Three strictly correlated electrons in a nanocrystal of 12 cubes

In continuous space, the density ρ is constant on unit cubes, listed with their lowest corners: A (0,0,0) 0.75, B (1,0,0) 0.2, C (2,0,0) 0.2, D (0,1,0) 0.15, E (1,1,0) 0.25, F (2,1,0) 0.7, G (0,0,1) 0.1, H (1,0,1) 0.1, J (0,1,1) 0.1, K (1,1,1) 0.15, L (2,1,1) 0.2, M (1,2,1) 0.1. Pairs at distance d repel with w = 1/d. V is the least mean repulsion of any plan, a joint distribution of the 3 positions with density ρ.

Bounds on V are rounded outwards (lower ones down, upper ones up). Gaps come from the printed numbers.

With ∫rρ = (4.5, 3.25, 2.25) and ∫r²ρ = 16.40, the mean d² of a pair is at most about (16.40 − 35.88/3) = 4.44, which would need a fixed centre of mass. As w is falling and convex in d², V ≥ 1.423.

A plan on cell centres becomes a continuous one, with the same distances, when all particles slide together across their cells. This one gives V ≤ 1.749:
probability | cells | d² | repulsion, rounded
0.05 | ACE | 4, 2, 2 | 0.5000 + 0.7071 + 0.7071 = 1.9142
0.05 | ACF | 4, 5, 1 | 0.5000 + 0.4472 + 1.0000 = 1.9472
0.05 | ACL | 4, 6, 2 | 0.5000 + 0.4082 + 0.7071 = 1.6153
0.15 | AEL | 2, 6, 2 | 0.7071 + 0.4082 + 0.7071 = 1.8224
0.1 | AFH | 5, 2, 3 | 0.4472 + 0.7071 + 0.5774 = 1.7317
0.1 | AFJ | 5, 2, 5 | 0.4472 + 0.7071 + 0.4472 = 1.6015
0.15 | AFK | 5, 3, 2 | 0.4472 + 0.5774 + 0.7071 = 1.7317
0.1 | AFM | 5, 6, 3 | 0.4472 + 0.4082 + 0.5774 = 1.4328
0.15 | BDF | 2, 2, 4 | 0.7071 + 0.7071 + 0.5000 = 1.9142
0.05 | BFG | 2, 2, 6 | 0.7071 + 0.7071 + 0.4082 = 1.8224
0.05 | CEG | 2, 5, 3 | 0.7071 + 0.4472 + 0.5774 = 1.7317

For a lower bound, take any plan and round each coordinate up or down at random, independently and without bias, to a mesh of spacing h. That adds a variance of h²/6 on average, so if w″ ≤ κ the repulsion rises by at most κh²/6 for each pair and axis, or 3κh²/2 in all. Lowering 1/d to (3c² − d²)/(2c³) for d < c makes κ = 2/c³. Whatever the plan, each cell's weight goes equally to its corners, giving node occupations m. So for any potential u on the nodes, the rounded plan costs at least the mesh bound, Σmu + min(repulsion − Σu), minimized over all their configurations. For h = 1 and c = 2.3, with an optimal u rounded:
y = 0, z = 0, x = 0, 1, 2, 3: m = 0.09375, 0.11875, 0.05, 0.025; u = 0.061, 0.229, 0.217, 0.072
y = 1, z = 0, x = 0, 1, 2, 3: m = 0.1125, 0.16875, 0.16875, 0.1125; u = 0.162, 0.353, 0.353, 0.174
y = 2, z = 0, x = 0, 1, 2, 3: m = 0.01875, 0.05, 0.11875, 0.0875; u = 0.085, 0.263, 0.274, 0.103
y = 0, z = 1, x = 0, 1, 2, 3: m = 0.10625, 0.14375, 0.0625, 0.025; u = 0.102, 0.271, 0.265, 0.097
y = 1, z = 1, x = 0, 1, 2, 3: m = 0.1375, 0.225, 0.225, 0.1375; u = 0.207, 0.405, 0.414, 0.213
y = 2, z = 1, x = 0, 1, 2, 3: m = 0.03125, 0.09375, 0.175, 0.1125; u = 0.136, 0.305, 0.322, 0.153
y = 3, z = 1, x = 1, 2: m = 0.0125, 0.0125; u = 0.076, 0.093
y = 0, z = 2, x = 0, 1, 2: m = 0.0125, 0.025, 0.0125; u = 0.007, 0.127, 0.132
y = 1, z = 2, x = 0, 1, 2, 3: m = 0.025, 0.05625, 0.05625, 0.025; u = 0.089, 0.243, 0.243, 0.095
y = 2, z = 2, x = 0, 1, 2, 3: m = 0.0125, 0.04375, 0.05625, 0.025; u = 0.031, 0.173, 0.179, 0.04
y = 3, z = 2, x = 1, 2: m = 0.0125, 0.0125; u = 0, 0.006
Rounded down, Σmu is 0.7340 and the minimum is 0.5539, with particles at (3, 1, 0), (1, 0, 1) and (1, 3, 1).

Finer meshes, with upper bounds from sliding plans across cells of side h (the best of which stands for V in gap/V), give
h | nodes | c | mesh bound | 3κh²/2, rounded up | V ≥ | V ≤ | gap/V | time
1 | 39 | 2.3 | 1.287 | 0.247 | 1.040 | 1.749 | 46% | 0.04 s
1/2 | 185 | 2 | 1.428 | 0.094 | 1.334 | 1.563 | 15% | 0.8 s
1/3 | 511 | 1.9 | 1.462 | 0.049 | 1.413 | 1.534 | 7.9% | 12 s
None of these lower bounds beats the first one, from the moments.

Averages over the finest plan (uncertified):
one electron in | the others' centre | nearest neighbour
A, around (0.5, 0.5, 0.5) | (2.0, 1.4, 0.9) | 1.8
B, around (1.5, 0.5, 0.5) | (1.5, 1.5, 0.9) | 1.7
C, around (2.5, 0.5, 0.5) | (1.2, 1.3, 0.8) | 1.7
D, around (0.5, 1.5, 0.5) | (1.9, 0.9, 0.8) | 1.7
E, around (1.5, 1.5, 0.5) | (1.5, 0.7, 0.9) | 1.7
F, around (2.5, 1.5, 0.5) | (1.0, 0.9, 0.8) | 1.8
G, around (0.5, 0.5, 1.5) | (1.9, 1.3, 0.6) | 1.8
H, around (1.5, 0.5, 1.5) | (1.4, 1.3, 0.3) | 1.8
J, around (0.5, 1.5, 1.5) | (1.7, 0.9, 0.5) | 1.9
K, around (1.5, 1.5, 1.5) | (1.6, 0.9, 0.3) | 1.8
L, around (2.5, 1.5, 1.5) | (1.1, 0.9, 0.5) | 1.7
M, around (1.5, 2.5, 1.5) | (1.5, 0.8, 0.6) | 2.0